A semiclassical series with a proved remainder for a deep well in four dimensions

(a) A particle in four dimensions has H = −∇² + V with V = g²F² and F = r⁵ + 3r (ħ²/2m = 1). E₀ is its lowest energy with angular momentum ℓ = 1. Enclose E₀ for every g > 0.
(b) As in (a), with ℓ = 3.

Bounds are rounded outwards (lower ones down, upper ones up). Percentage gaps come from the rounded numbers as printed.

(a) Writing ψ = rYf(r), with Y a spherical harmonic, makes f a radial function in 6 dimensions, with ∇²f = f″ + 5f′/r and weight r⁵.

If exp(−∫W) decays, E₀ lies between the extremes of the local energy U = V + div W − W², where div W = W′ + 5W/r. With W = gF + W₁, U = g(div F − 2FW₁) + A, where A = div W₁ − W₁². F grows while the corrections stay bounded, so the decay is assured.

Here div F = 10r⁴ + 18, which is 18 where F = 0. W₁ = 5r³/(r⁴ + 3) makes the bracket equal to that everywhere, and A = −5r²(r⁴ − 24)/(r⁴ + 3)². Now
  (r⁴ + 3)²(A + 3/8) = 3r⁸/8 − 5r⁶ + 9r⁴/4 + 120r² + 27/8 = r²(r² − 35/4)²(3r²/8 + 25/16) + 113r⁴/128 + 95r²/256 + 27/8 ≥ 0
  (r⁴ + 3)²(15/2 − A) = 15r⁸/2 + 5r⁶ + 45r⁴ − 120r² + 135/2 = (r² − 1)²(15r⁴/2 + 15r² + 135/2) + 5r⁶ ≥ 0
so 18g − 3/8 ≤ E₀ ≤ 18g + 15/2.

At three couplings, the last bounds on E₀ and their gap as a share of the energy itself are
g | lower | upper | numerical (uncertified) | gap
1 | 17.6 | 25.5 | 23.6 | 33%
4 | 71.6 | 79.5 | 74.8 | 11%
16 | 287.6 | 295.5 | 288.8 | 2.7%

(b) Writing ψ = r³Yf(r), with Y a spherical harmonic, makes f a radial function in 10 dimensions, with ∇²f = f″ + 9f′/r and weight r⁹.

If exp(−∫W) decays, E₀ lies between the extremes of the local energy U = V + div W − W², where div W = W′ + 9W/r.

Here div F = 14r⁴ + 30, which is 30 where F = 0. W₁ = 7r³/(r⁴ + 3) makes the bracket equal to that everywhere, and A = 7r²(r⁴ + 36)/(r⁴ + 3)². Now
  (r⁴ + 3)²A = 7r⁶ + 252r² ≥ 0
  (r⁴ + 3)²(65/4 − A) = 65r⁸/4 − 7r⁶ + 195r⁴/2 − 252r² + 585/4 = (r² − 1)²(65r⁴/4 + 51r²/2 + 90) + (169/4)(r² − 15/13)² ≥ 0
so 30g ≤ E₀ ≤ 30g + 65/4.

At three couplings, the last bounds on E₀ and their gap as a share of the energy itself are
g | lower | upper | numerical (uncertified) | gap
1 | 30.0 | 46.3 | 44.4 | 37%
4 | 120.0 | 136.3 | 128.9 | 13%
16 | 480.0 | 496.3 | 482.8 | 3.4%